Ising model on the breathing pyrochlore lattice, with J₁, J₂, J₃, J₅ and h

The infinite breathing pyrochlore lattice has sites (0,0,0), (2,2,0), (2,0,2), (0,2,2), repeated with periods (5,5,0), (5,0,5) and (0,5,5), with metric R² = x² + y² + z². Each site has a spin σ = ±1, and H = Σ J σᵢσⱼ − Σ h σᵢ, counting each pair once, with couplings labelled by symmetry class.

class | R² | example | pairs per site
1 | 8 | (0,0,0) to (2,2,0) | 3/2
2 | 18 | (−3,−3,0) to (0,0,0) | 3/2
3 | 38 | (0,0,0) to (5,−3,2) | 6
5 | 58 | (7,−3,0) to (0,0,0) | 3

Bound the ground-state energy per site, E₀, for (J₁, J₂, J₃, J₅, h) = (−5, 1, 1, −1, 4), (3, −1, 1, −1, 13), (6, 1, −1, 1, 14), (6, 5, 5, −1, 36), (8, −4, 1, 1, 18) and (12, −4, 7, 5, 39).

With spatial averages M = ⟨σ⟩ and C = ⟨σᵢσⱼ⟩, the energy per site is E = (3/2)J₁C₁ + (3/2)J₂C₂ + 6J₃C₃ + 3J₅C₅ − hM. An inequality that holds in every state of a small cluster can be averaged over all the cluster's symmetry images. That makes it a linear constraint on these moments in any configuration, periodic or not. Below, a, b, c, … are the values on a cluster's sites, in order, and brackets give the classes of their pairs. Each step adds a constraint that the last optimum violates, and minimizes E again. The steps were picked from a wider search, with the final certificate known.

For (−5, 1, 1, −1, 4), E = −4M − (15/2)C₁ + (3/2)C₂ + 6C₃ − 3C₅. Term by term, E ≥ −22 at the moments (M, C₁, C₂, C₃, C₅) = (1, 1, −1, −1, 1).
On the pair a (0,0,0), b (5,−3,2) [in class 3], L₁ = ⟨(1−a)(1−b)⟩ = 1 − 2M + C₃ ≥ 0. It was −2 at the last optimum; now linear programming gives E ≥ −18 at (0, 1, −1, −1, 1).
On the triangle a (7,−3,0), b (0,0,0), c (2,0,2) [bc in class 1; ac in 3; ab in 5], ⟨(a−b+c)²⟩ = 3 − 2C₁ + 2C₃ − 2C₅ ≥ 1, as the sum is odd, so L₂ = 1 − C₁ + C₃ − C₅ ≥ 0. It was −2; now E ≥ −12 at (0, 1, −1, −1, −1).
On (−3,0,−3), (−3,−3,0), (0,0,0) [all pairs in class 2], (a+b+c)² ≥ 1 gives L₃ = 1 + 3C₂ ≥ 0. It was −2; now E ≥ −11 at (0, 1, −1/3, −1, −1).
On (−3,−3,0), (0,0,0), (2,0,2) [bc in 1; ab in 2; ac in 3], (a−b+c)² ≥ 1 gives L₄ = 1 − C₁ − C₂ + C₃ ≥ 0. It was −2/3; now E ≥ −31/3 at (1/3, 1, −1/3, −1/3, −1/3).
On the regular tetrahedron a (0,−3,−3), b (−3,0,−3), c (−3,−3,0), d (0,0,0) [all pairs in class 2], ⟨(a+b+c+d−1)²⟩ = 5 − 8M + 12C₂ ≥ 1, so L₅ = 1 − 2M + 3C₂ ≥ 0. It was −2/3; now E ≥ −19/2 at (1/2, 1, 0, 0, 0).
The certificate is E + 19/2 = (3/4)L₁ + 3L₂ + (9/4)L₄ + (5/4)L₅ + (9/4)(1 − C₁), in which no term is negative. From above, a search of periodic cells suggests σ = −1 only at (0,0,0), (2,2,0), (2,0,2), (0,2,2), with periods (10,0,0), (0,10,0), (0,0,10) (16-site cell). Per cell 0 of 24, 12 of 24, 48 of 96 and 24 of 48 pairs are antiparallel, which matches the optimum, so E₀ = −19/2.
Relative to the ordering energy (a uniformly random configuration’s energy minus this one’s), 19/2, the gap went 132%, 89%, 26%, 16%, 8.8%, 0, and dropping one constraint reopens it to 5.3% (L₁), 37% (L₂), 16% (L₄) or 8.8% (L₅). For general couplings the multipliers are (3h − 3J₂ − 12J₃ − 6J₅)/4 on L₁, −3J₅ on L₂, (3J₂ + 36J₃ + 18J₅ − 3h)/4 on L₄, (3J₂ + 12J₃ + 6J₅ − h)/4 on L₅ and (3h − 6J₁ − 3J₂ − 36J₃ − 6J₅)/4 on (1 − C₁). Varying h alone, the proof holds for 3 ≤ h ≤ 7. Below 3 the structure is beaten by σ = −1 only where y ≡ 0 mod 2 (8-site cell), with moments (0, 1, −1/3, −1/3, −1/3).

For (3, −1, 1, −1, 13), E = −13M + (9/2)C₁ − (3/2)C₂ + 6C₃ − 3C₅. With L₁ to L₅, E ≥ −16 at (1, −1, 1, 1, 1).
On (0,0,0), (2,2,0) [in class 1], L₆ = ⟨(1−a)(1−b)⟩ = 1 − 2M + C₁ ≥ 0. It was −2; now E ≥ −15 at (0, −1, 1, −1, 1).
On (−5,2,−3), (0,0,0), (−3,5,2) [all pairs in class 3], (a+b+c)² ≥ 1 gives L₇ = 1 + 3C₃ ≥ 0. It was −2; now E ≥ −37/3 at (1/3, −1/3, 1, −1/3, 1).
On the regular tetrahedron a (0,0,0), b (2,2,0), c (2,0,2), d (0,2,2) [all pairs in class 1], ⟨(a+b+c+d−1)²⟩ = 5 − 8M + 12C₁ ≥ 1, so L₈ = 1 − 2M + 3C₁ ≥ 0. It was −2/3; now E ≥ −11 at (1/2, 0, 1, 0, 1).
The certificate is E + 11 = (9/2)L₁ + (3/2)L₂ + 2L₈ + (3/2)(1 − C₂) + (3/2)(1 − C₅). Take σ = −1 only at (0,−3,−3), (−3,0,−3), (−3,−3,0), (0,0,0), with periods (10,0,0), (0,10,0), (0,0,10) (16-site cell). Per cell 12 of 24, 0 of 24, 48 of 96 and 0 of 48 pairs are antiparallel, which matches the optimum, so E₀ = −11.
Relative to the ordering energy, 11, the gap went 45%, 36%, 12%, 0, and dropping one constraint reopens it to 4.5% (L₁) or 12% (L₈). Dropping just L₂ costs nothing. The simpler choice of σ = −1 only where y ≡ 0, 7 mod 10 (8-site cell) has moments (0, −1/3, 1, −1/3, 1), so the certificate's nonzero term is L₁ = 2/3, and it lies (9/2)·(2/3) = 3 above the lower bound.

For (6, 1, −1, 1, 14), E = −14M + 9C₁ + (3/2)C₂ − 6C₃ + 3C₅. With L₁ to L₈, E ≥ −16 at (1/2, 0, 0, 1, −1).
On (5,2,−3), (7,−3,0), (0,0,0) [ab, ac in 3; bc in 5], (b+c−a)² ≥ 1 gives L₉ = 1 − 2C₃ + C₅ ≥ 0. It was −2; now E ≥ −10 at (1/2, 0, 0, 1, 1).
The certificate is E + 10 = (1/2)L₅ + (21/4)L₆ + (5/4)L₈ + 3L₉. Take σ = −1 only at (2,5,−3), (0,0,0), (5,−3,2), (−3,2,5), with periods (10,0,0), (0,10,0), (0,0,10) (16-site cell). Per cell 12 of 24, 12 of 24, 24 of 96 and 24 of 48 pairs are antiparallel, and the moments are (1/2, 0, 0, 1/2, 0), so E₀ = −10.
Relative to the ordering energy, 10, the gap went 60%, 0, and dropping one constraint reopens it to 5.0% (L₅), 35% (L₆), 25% (L₈) or 60% (L₉). The simpler choice of σ = −1 only where 2x + z ≡ 1, 2, 9 mod 15 (12-site cell) has moments (1/2, 0, 0, 4/9, 2/9), so the certificate's nonzero term is L₉ = 1/3, and it lies 3·(1/3) = 1 above the lower bound.

For (6, 5, 5, −1, 36), E = −36M + 9C₁ + (15/2)C₂ + 30C₃ − 3C₅. With L₁ to L₉, E ≥ −157/6 at (1/3, −1/9, −1/9, −1/3, 7/9).
On (0,−3,−3), (7,−3,0), (0,0,0) [ac in 2; ab, bc in 5], (a−b+c)² ≥ 1 gives L₁₀ = 1 + C₂ − 2C₅ ≥ 0. It was −2/3; now E ≥ −151/6 at (1/3, −1/9, −1/9, −1/3, 4/9).
On the tetrahedron a (5,2,−3), b (7,−3,0), c (0,0,0), d (2,0,2) [cd in 1; ab, ac, ad, bd in 3; bc in 5], ⟨(a+b+c+d−1)²⟩ = 5 − 8M + 2C₁ + 8C₃ + 2C₅ ≥ 1, so L₁₁ = 2 − 4M + C₁ + 4C₃ + C₅ ≥ 0. It was −1/3; now E ≥ −229/10 at (2/5, −1/15, −1/15, −1/5, 7/15).
On a (0,−3,−3), b (7,−3,0), c (0,0,0), d (2,2,0), e (5,−3,2), f (2,0,2) [be, cd, cf, df in 1; ac, ef in 2; ad, af, bf, ce, de in 3; ae, bd in a further class 4, with R² = 50; ab, bc in 5], ⟨(a−b+c+d+e+f−1)²⟩ = 7 − 8M + 4C₁ + 4C₂ + 6C₃ − 4C₅ ≥ 1, so L₁₂ = 3 − 4M + 2C₁ + 2C₂ + 3C₃ − 2C₅ ≥ 0. It was −2/5; now E ≥ −133/6 at (1/3, 2/9, −1/9, −1/3, 4/9).
On a (7,0,−3), b (5,2,−3), c (5,−5,0), d (7,−3,0), e (0,0,0), f (2,2,0), g (5,−3,2), k (2,0,2), l (5,0,5) [ab, cd, cg, dg, ef, ek, fk in 1; ad, bf, gk, gl, kl in 2; ac, af, ag, bd, be, bk, ck, dk, dl, eg, fg, fl in 3; ak, bg, ce, df in 4; cl, el in a further class 4′, with R² = 50; ae, bc, cf, de in 5; al, bl in a further class 6, with R² = 68], ⟨(a−b+c+d−e+f+g+k+l−2)²⟩ = 13 − 20M + 2C₁ + 6C₂ + 12C₃ − 4C₅ ≥ 1, so L₁₃ = 6 − 10M + C₁ + 3C₂ + 6C₃ − 2C₅ ≥ 0. It was −1/3; now E ≥ −131/6 at (1/3, 1/9, 1/9, −1/3, 5/9).
The certificate is E + 131/6 = (3/2)L₁ + (7/12)L₇ + (7/2)L₁₁ + (9/4)L₁₂ + L₁₃. Take σ = −1 only where z ≡ 0, 7 mod 15 (12-site cell). Per cell 8 of 18, 8 of 18, 48 of 72 and 8 of 36 pairs are antiparallel, which matches the optimum, so E₀ = −131/6.
Relative to the ordering energy, 131/6, the gap went 20%, 15%, 4.9%, 1.5%, 0, and dropping one constraint reopens it to 0.31% (L₁), 11% (L₁₁), 3.1% (L₁₂) or 1.5% (L₁₃). Dropping just L₇ costs nothing. For general couplings the multipliers are (h − 9J₂ − 12J₅)/2 on L₁, (24J₃ − 5J₁ − 5J₂ − 14J₅ − 2h)/12 on L₇, (J₁ + J₂ + 4J₅)/2 on L₁₁, (3J₁ − 3J₂ − 6J₅)/4 on L₁₂ and (2J₂ + 2J₅ − J₁)/2 on L₁₃. Varying h alone, the proof holds for 33 ≤ h ≤ 79/2.

For (8, −4, 1, 1, 18), E = −18M + 12C₁ − 6C₂ + 6C₃ + 3C₅. With L₁ to L₁₃, E ≥ −16 at (1/2, 0, 1, 1/6, −2/3).
On the sites of L₄, (b+c−a)² ≥ 1 gives L₁₄ = 1 + C₁ − C₂ − C₃ ≥ 0. It was −1/6; now E ≥ −15 at (3/5, 1/5, 1, 1/5, −3/5).
On (7,−3,0), (0,0,0) [in class 5], L₁₅ = ⟨(1−a)(1−b)⟩ = 1 − 2M + C₅ ≥ 0. It was −4/5, but (1/2, 0, 1, 0, 0) still reaches −15.
On a (5,0,−5), b (2,−5,−3), c (0,−3,−3), d (0,0,0), e (2,2,0), f (5,−3,2), add these lines, whose means follow the arrows:
  −(c + d) − 2(a + b + e + f) → −10M
  bc + de → 2C₁
  −cd → −C₂
  ab + ac + ae + bf + df + ef → 6C₃
  af + be → 2C₅
Over 2⁶ states the least sum is −5, so L₁₆ = 5 − 10M + 2C₁ − C₂ + 6C₃ + 2C₅ ≥ 0. It was −1; now E ≥ −69/5 at (1/5, −1/5, 1, −1/5, −1/5).
On a (5,0,−5), b (0,−3,−3), c (5,−5,0), d (7,−3,0), e (0,0,0), f (2,2,0), g (2,0,2) [cd, ef, eg, fg in 1; be in 2; ab, ad, af, bc, bf, bg, cg, dg in 3; ac, ae, ce, df in 4; ag, bd, cf, de in 5], ⟨(a+2b+c+d−e+f+g−1)²⟩ = 11 − 12M − 4C₂ + 24C₃ + 6C₅ ≥ 1, so L₁₇ = 5 − 6M − 2C₂ + 12C₃ + 3C₅ ≥ 0. It was −6/5; now E ≥ −41/3 at (1/3, −1/9, 1, −1/9, 1/9).
The certificate is E + 41/3 = 2L₈ + (10/3)L₁₄ + (4/3)L₁₆ + (1/9)L₁₇ + (10/9)(1 − C₂). Take σ = −1 only where x − z ≡ 0 mod 3 (12-site cell). Per cell 10 of 18, 0 of 18, 40 of 72 and 16 of 36 pairs are antiparallel, which matches the optimum, so E₀ = −41/3.
Relative to the ordering energy, 41/3, the gap went 17%, 9.8%, 9.8%, 0.98%, 0, and dropping one constraint reopens it to 9.8% (L₈), 3.5% (L₁₄), 9.8% (L₁₆) or 0.98% (L₁₇). As M = 1/3 + (1/3)L₁₄ − (1/6)L₁₆ + (1/9)L₁₇ − (7/18)(1 − C₂), any configuration within ε of E₀ has 1/3 − (7/20)ε ≤ M ≤ 1/3 + ε.

For (12, −4, 7, 5, 39), E = −39M + 18C₁ − 6C₂ + 42C₃ + 15C₅. With L₁ to L₁₇, E ≥ −28 at (0, −1/3, 0, −1/6, −1).
On the tetrahedron a (0,−3,−3), b (7,0,−3), c (5,−5,0), d (2,2,0) [ac, ad, bc, bd in 3; ab, cd in 5], ⟨(a+b+c+d−1)²⟩ = 5 − 8M + 8C₃ + 4C₅ ≥ 1, so L₁₈ = 1 − 2M + 2C₃ + C₅ ≥ 0. It was −1/3; now E ≥ −267/10 at (−1/10, −2/5, 7/10, −1/10, −1).
On (0,0,0), (2,2,0), (2,0,2) [all pairs in class 1], (a+b+c)² ≥ 1 gives L₁₉ = 1 + 3C₁ ≥ 0. It was −1/5; now E ≥ −53/2 at (0, −1/3, 3/4, −1/12, −5/6).
On a (5,0,−5), b (2,−5,−3), c (0,−3,−3), d (5,2,−3), e (7,−3,0), f (0,0,0), g (2,2,0), k (5,−3,2), l (2,0,2), add:
  −(c + d + f + g + k + l) − 2(a + b + e) → −12M
  ad + bc + ek → 3C₁
  −(cf + dg + kl) → −3C₂
  2(ab + ac + ae + be + bk + de) + ag + bf + cg + cl + df + dl + el + fk + gk → 21C₃
  ak + al + bd + bg + ce + ef → 6C₅
Over 2⁹ states the least sum is −9, so L₂₀ = 3 − 4M + C₁ − C₂ + 7C₃ + 2C₅ ≥ 0. It was −1/3; now E ≥ −405/16 at (5/16, −1/8, 7/8, 0, −3/8).
On a (0,−3,−3), b (7,0,−3), c (5,−5,0), d (7,−3,0), e (0,0,0), f (2,2,0), g (5,−3,2), k (2,0,2), add:
  −(a + b + d + e + g + k) − 2(c + f) → −10M
  cd + cg + dg + ef + ek + fk → 6C₁
  −(ae + bd + gk) → −3C₂
  ac + bf → 2C₃
  ab + cf → 2C₅
Over 2⁸ states the least sum is −7, so L₂₁ = 7 − 10M + 6C₁ − 3C₂ + 2C₃ + 2C₅ ≥ 0. It was −1/4; now E ≥ −101/4 at (1/4, −1/6, 5/6, 0, −1/2).
The certificate is E + 101/4 = (15/4)L₈ + (13/16)L₁₄ + (45/8)L₁₈ + (71/16)L₂₀ + (1/4)L₂₁. Take σ = −1 only at (0,−3,−3), (−3,0,−3), (−3,−3,0), (0,0,0), (−8,0,2), (0,2,2), (−3,5,2), (−3,2,5), (0,5,5), with periods (10,5,−5), (10,−5,5), (5,10,5) (24-site cell). Per cell 21 of 36, 3 of 36, 72 of 144 and 54 of 72 pairs are antiparallel, which matches the optimum, so E₀ = −101/4.
Relative to the ordering energy, 101/4, the gap went 11%, 5.7%, 5.0%, 0.25%, 0, and dropping one constraint reopens it to 7.4% (L₈), 0.29% (L₁₈), 5.0% (L₂₀) or 0.25% (L₂₁). Dropping just L₁₄ costs nothing. The simpler choice of σ = −1 only where x − z ≡ 0 mod 3 (12-site cell) has moments (1/3, −1/9, 1, −1/9, 1/9), so the certificate's nonzero term is L₁₈ = 2/9, and it lies (45/8)·(2/9) = 5/4 above the lower bound.

The searches whose results were kept took 1 s.